A three-state model of the valence population of Al in alane, bounded by hand

Alane, AlH₃, is trigonal planar, in the yz plane with one bond along z. It has Al–H = 1.59 Å. Take the Coulomb Hamiltonian Ĥ of 6 electrons (10 more are frozen) in 7 orbitals: 3a₁′² 2e′⁴ of Hartree–Fock (RHF) in cc-pVDZ, and the 4 virtual combinations closest to the STO-3G space. A is the valence population of Al, the number of electrons in its atomic orbitals. Atomic orbitals are the valence STO-3G functions, projected on the active orbitals and Löwdin-orthogonalized.

Keep only the RHF determinant Φ and the normalized parts 3a₁′ 2e′ → 4a₁′ 3e′ of ĤΦ and 2e′ → 3e′ of AΦ. In that order, rounding defines a finite model. With rows separated by semicolons, the energy above Φ's, in 0.01 Eh, is
H = [0, 11, 0; 11, 147, 5; 0, 5, 73],
and A = 2.1671 + 0.01B, with
B = [0, 0, 92; 0, 44, 50; 92, 50, 39].
Enclose ⟨B⟩ in the lowest eigenvector ψ of H, whose eigenvalue is E₀. Bounds are rounded outwards.

The bounds on s² and 2sΔ, and the second proof's energy U, are rounded up before they are used. Widths and the percentage come from the printed numbers.

Without its first row and column, H has Gershgorin discs that start at 147 − 5 = 142 and 73 − 5 = 68. By interlacing, its second eigenvalue is at least β = 68. The discs of B give −103 ≤ B ≤ 181. A trial vector with mean energy U and variance σ² is within an angle of ψ whose sine s obeys s² ≤ σ²/(σ² + (β − U)²). If B has mean b and variance Δ² in it, splitting ψ along and across it gives b − 2sΔ − s²(b + 103) ≤ ⟨B⟩ ≤ b + 2sΔ + s²(181 − b).

Φ itself has U = b = 0, σ² = 11² = 121 and Δ² = 92² = 8464. So s² ≤ 121/(121 + 68²) ≈ 0.0256, 2sΔ ≤ 29.5, and ⟨B⟩ lies in [−33, 35].

First-order perturbation theory gives (1, −11/147, 0/73), and 20 times that rounds to v = (20, −1, 0). Then v·v = 401, Hv = (−11, 73, −5) and Bv = (0, −44, 1790), so U = −293/401 ≈ −0.7307, σ² = 5475/401 − U² ≈ 13.119, b = 44/401 ≈ 0.110 and Δ² = 3206036/401 − b² ≈ 7995. So s² ≤ 13.119/(13.119 + 68.731²) ≈ 0.00277, 2sΔ ≤ 9.42, and ⟨B⟩ lies in [−10, 11].

Correcting each entry but the first by its residual over H_ii − U gives (20, −1 − 72.3/147.7, 5/73.7), and 5 times that rounds to v = (100, −7, 0). Then v·v = 10049, Hv = (−77, 71, −35) and Bv = (0, −308, 8850), so U = −8197/10049 ≈ −0.815703, σ² = 12195/10049 − U² ≈ 0.54818, b = 2156/10049 ≈ 0.215 and Δ² = 78417364/10049 − b² ≈ 7803. So s² ≤ 0.54818/(0.54818 + 68.816²) ≈ 0.000116, 2sΔ ≤ 1.91, and ⟨B⟩ lies in [−1.8, 2.2].

Correcting each entry but the first by its residual over H_ii − U gives (100, −7 − 65.3/147.8, 35/73.8), and 5 times that rounds to v = (500, −37, 2). Then v·v = 251373, Hv = (−407, 71, −39) and Bv = (184, −1528, 44228), so U = −206205/251373 ≈ −0.8203148, σ² = 172211/251373 − U² ≈ 0.012165, b = 236992/251373 ≈ 0.943 and Δ² = 1958484624/251373 − b² ≈ 7790. So s² ≤ 0.012165/(0.012165 + 68.82²) ≈ 2.57×10⁻⁶, 2sΔ ≤ 0.283, and ⟨B⟩ lies in [0.65, 1.23].

A second proof needs no gap. If H + λB − L is positive, its mean in ψ gives λ⟨B⟩ ≥ L − E₀ ≥ L − U, with U = −0.82031 from the last v. Each L is just under the lowest eigenvalue of H + λB, found numerically, at the best of 12 round λ of each sign. For λ = 0.001 and L = −0.81942 that matrix is [0.81942, 11, 0.092; 11, 147.86342, 5.05; 0.092, 5.05, 73.85842]. Eliminating from the last row up, exactly but shown rounded, leaves [0.819305, 10.99371; 10.99371, 147.518131], and finally 0.819305 − 10.99371²/147.518131 ≈ 5×10⁻⁶. All pivots are positive, so ⟨B⟩ ≥ (−0.81942 + 0.82031)/0.001 = 0.89.

For λ = −0.001 and L = −0.82169 that matrix is [0.82169, 11, −0.092; 11, 147.77769, 4.95; −0.092, 4.95, 73.78269]. Eliminating from the last row up, exactly but shown rounded, leaves [0.821575, 11.006172; 11.006172, 147.4456], and finally 0.821575 − 11.006172²/147.4456 ≈ 1×10⁻⁵. All pivots are positive, so ⟨B⟩ ≤ (−0.82169 + 0.82031)/(−0.001) = 1.38.

The second proof's interval is 1.2 times narrower than the first proof's best. Together they put ⟨B⟩ in [0.89, 1.23], and this model's ⟨A⟩ in [2.176, 2.1794]. Diagonalization (uncertified) gives E₀ = −0.82044, a second eigenvalue of 72.7 against β = 68, and ⟨B⟩ = 1.131, of whose size the width is 30%. With all ¹A₁ states of these orbitals, ⟨A⟩ would be 2.213; the bounds cover neither the truncation nor the rounding.